He⁺ in a spherical cavity with a Robin wall: local-energy bounds

In atomic units, H = −½∇² − 2/r acts in the 3D continuum region r < 4, with ∂ψ/∂r = −0.25ψ at r = 4. Bound E, the lowest level with ℓ = 3, from both sides. Levels are counted within that sector.

Bounds are rounded outwards (lower ones down, upper ones up). Gaps come from the printed numbers.

Put r = 4x and write the radial function as r³ f(x). On 0 < x < 1,
  Hf = [−x f″ − 8f′ − 16f]/(32x).
The boundary condition is f′(1) = −4f(1). If f > 0 inside, E lies between the extremes of the local energy e = Hf/f (Barta). For e to stay finite, f needs f′(0) = −2f(0) (the cusp).

For f = a₀ + a₁x + a₂x² that means 2a₀ + a₁ = 0 and 4a₀ + 5a₁ + 6a₂ = 0, so f = 1 − 2x + x². It has a multiple zero at an end, and gives no two-sided bound.

Degree 4 allows:
  f = 31 − 62x + 47x² − 16x³ + 2x⁴,
  f′ = −62 + 94x − 48x² + 8x³,
  f″ = 94 − 96x + 24x²,
  32x·Hf = 146x − 272x² + 168x³ − 32x⁴,
  e = (73 − 136x + 84x² − 16x³)/(496 − 992x + 752x² − 256x³ + 32x⁴).
Expand both polynomials in x^j(1 − x)^(4 − j):
j | numerator | denominator | ratio
0 | 73 | 496 | 0.1472
1 | 156 | 992 | 0.1573
2 | 114 | 752 | 0.1516
3 | 36 | 256 | 0.1406
4 | 5 | 32 | 0.1563
The denominators are positive, so f has no other zero and e is a weighted mean of the ratios. Rows 3 and 1 prove 0.1406 ≤ E ≤ 0.1573. Subdivision sharpens that to 0.1471 ≤ E ≤ 0.1563, with e least at x = 0.

Degree 7 does better:
  f = 6151 − 12302x + 9291x² − 2981x³ + 63x⁴ + 232x⁵ − 62x⁶ + 5x⁷,
  f′ = −12302 + 18582x − 8943x² + 252x³ + 1160x⁴ − 372x⁵ + 35x⁶,
  f″ = 18582 − 17886x + 756x² + 4640x³ − 1860x⁴ + 210x⁵,
  32x·Hf = 29594x − 59226x² + 44924x³ − 14928x⁴ + 1124x⁵ + 502x⁶ − 80x⁷,
  e = (14797 − 29613x + 22462x² − 7464x³ + 562x⁴ + 251x⁵ − 40x⁶)/(98416 − 196832x + 148656x² − 47696x³ + 1008x⁴ + 3712x⁵ − 992x⁶ + 80x⁷).
Expand both polynomials in x^j(1 − x)^(7 − j):
j | numerator | denominator | ratio
0 | 14797 | 98416 | 0.1503516
1 | 73966 | 492080 | 0.1503130
2 | 155521 | 1034400 | 0.1503490
3 | 178546 | 1187664 | 0.1503338
4 | 120961 | 804704 | 0.1503174
5 | 48315 | 321376 | 0.1503379
6 | 10503 | 69872 | 0.1503177
7 | 955 | 6352 | 0.1503463
Rows 1 and 0, rounded outwards, prove 0.1503129 ≤ E ≤ 0.1503516. Subdivision sharpens that to 0.1503286 ≤ E ≤ 0.1503516, with e least near x = 0.77.

The next level in the sector is Δ ≈ 1.36 higher. Polynomials fitted to flatten e about a numerical solution's energy, checked exactly, give:
degree | lower | upper | gap/Δ | seconds
4 | 0.1472 | 0.1531 | 0.0043 | 0.008
6 | 0.150316 | 0.150348 | 2.4e-5 | 0.01
8 | 0.15033198 | 0.15033217 | 1.4e-7 | 0.02

At E ≈ 0.1503 the eigenfunction's series begins 1 − 2x + 1.51x² − 0.485x³ + 0.0112x⁴ + 0.0359x⁵, and f/6151 begins 1 − 2x + 1.51x² − 0.485x³ + 0.0102x⁴ + 0.0377x⁵. The printed f of degree 7 has ⟨r⟩ ≈ 3.266, against 3.266 for the eigenfunction (both uncertified). Its bounds are 1.7e-5 Δ apart, while its mean energy agrees with E to 1e-8 Δ.

The sector's lowest level of H + gr² is concave in g, with slope ⟨r²⟩. Local-energy bounds put it above 0.161279 at g = 0.001, above 0.139370 at g = −0.001 and below 0.150333 at g = 0. The two chords give 10.946 ≤ ⟨r²⟩ ≤ 10.963.